Lower bounds from spin-reflection positivity for a 16-site piece of the square lattice in the attractive Hubbard model

The sites, with one orbital each, lie on a square grid:

 1   2   3   4
 5       6   7   8
 9  10      11  12
    13  14  15  16

The 19 nearest-neighbour bonds are 1–2–3–4, 6–7–8, 9–10, 11–12, 13–14–15–16, 1–5, 3–6, 4–7, 5–9, 7–11, 8–12, 10–13, 11–15 and 12–16. The Hamiltonian is H = −Σ tᵢⱼhᵢⱼ + U Σ nᵢ↑nᵢ↓, where hᵢⱼ = Σσ (c†ᵢσ cⱼσ + h.c.) hops along a bond. The hopping tᵢⱼ is 0.5 on the diagonals 2–5, 2–6, 3–7, 4–6, 4–8, 5–10, 6–10, 6–11, 7–12, 8–11, 9–13, 10–14, 11–14, 11–16 and 12–15, and 1 on the other bonds, with U = −1.

E(N) is the lowest energy of this finite lattice model with N electrons. We certify E(4) and its even neighbours.

Bounds are rounded outwards (lower ones down, upper ones up), unless marked ≈. Differences and percentages come from the printed numbers, and errors marked < are rounded up.

Every multiplet of 4 electrons has a state with two of each spin. Its amplitudes form a 120×120 matrix W, indexed by the up and down occupations a and b. H acts as L(W) = TW + WT + D∘W, where T is the one-body operator for two spinless fermions, ∘ multiplies entries and D(a, b) = −a·b. So D is minus a Gram matrix.

Replacing a Hermitian W by |W| can't raise that term and changes no other, so some lowest state has W₀ ⪰ 0 (Lieb). If W ≻ 0 and L(W) ⪰ eW, then E(4) tr(W₀W) = tr(W₀L(W)) ≥ e tr(W₀W). This matrix form of Barta's bound needs only 120×120 factorizations for 14,400 amplitudes. The one-electron levels are −3.700, −2.527, −2.409, −1.461, −1.028, −0.255, 0.103, 0.180, 0.705, 1.066, 1.287, 1.355, 1.554, 1.635, 1.716 and 1.778. W = 1 has L(W) = 2T − 2, so the lowest two give e ≈ 2×(−6.227) − 2 = −14.454. The best determinant found gives −12.77022 and a converged Lanczos vector −12.81795. Errors below are measured from the latter, as shares of the correlation energy between the two, 0.04773.

The matrix exp(−βT) is a number-projected BCS state, and multiplying its entries by exp(−gD), a Gutzwiller factor, keeps it positive. With tr W² = 1 and δ = 10⁻⁷ added to the diagonal, the largest e and the Rayleigh quotient bracket E(4) (a dash is below −100):

β | g = 0 | g = 0.05 | g = 0.1 | g = 0.2 | g = 0.3
0.3 | [−13.38, −8.5] | [−13.41, −8.3] | [−13.43, −8.0] | [−13.48, −7.6] | [−13.53, −7.2]
0.5 | [−13.12, −10.9] | [−13.14, −10.8] | [−13.16, −10.6] | [−13.21, −10.2] | [−13.25, −9.8]
0.7 | [−13.00, −11.97] | [−13.01, −11.90] | [−13.03, −11.8] | [−13.07, −11.5] | [−13.11, −11.2]
1.5 | [–, −12.68] | [−31, −12.69] | [−14.8, −12.69] | [−12.905, −12.66] | [−12.94, −12.57]
3 | [–, −12.734] | [−44, −12.756] | [−29, −12.769] | [−20.8, −12.761] | [−18.3, −12.70]
10 | [–, −12.762] | [−70, −12.784] | [−47, −12.797] | [−32, −12.791] | [−26, −12.738]

The best lower bound here, at β = 1.5 and g = 0.2, errs by 182%, and the best upper bound, at β = 10 and g = 0.1, by 44%. The latter state's own lower bound is worse than that of W = 1. Lanczos vectors grown from W = 1 needn't be positive, so δ is tuned for their lower bounds.

steps | least eigenvalue of W | δ | E(4) ≥ | error | E(4) ≤ | error
4 | −0.02 | 0.03 | −13.04 | 465% | −11.810 | >1000%
8 | −0.008 | 0.03 | −12.914 | 201% | −12.755 | 132%
12 | −0.003 | 0.1 | −13.17 | 738% | −12.791 | 56%
16 | −7×10⁻⁴ | 0.01 | −12.907 | 187% | −12.8150 | 6.2%
24 | −3×10⁻⁴ | 0.01 | −12.901 | 174% | −12.81749 | 0.96%
32 | 10⁻⁷ | 10⁻⁴ | −12.8198 | 3.9% | −12.81795 | <0.03%

After 70 Lanczos steps, W's eigenvalues begin 0.978, 0.188, 0.043, 0.036 and 0.030. With δ = 10⁻⁷ it proves −12.81796 ≤ E(4) ≤ −12.81795, in 0.04 s. Other sectors go the same way.

N | size of W | free electrons | E(N) ≥ | E(N) ≤ | E(N) − E(N − 2)
2 | 16 | −7.400 | −7.5336 | −7.5335 | –
4 | 120 | −12.454 | −12.8180 | −12.8179 | [−5.2845, −5.2843]
6 | 560 | −17.272 | −17.9432 | −17.9431 | [−5.1253, −5.1251]

So at N = 4 the next pair costs 0.1590 to 0.1594 more than the last, against 0.236 for free electrons.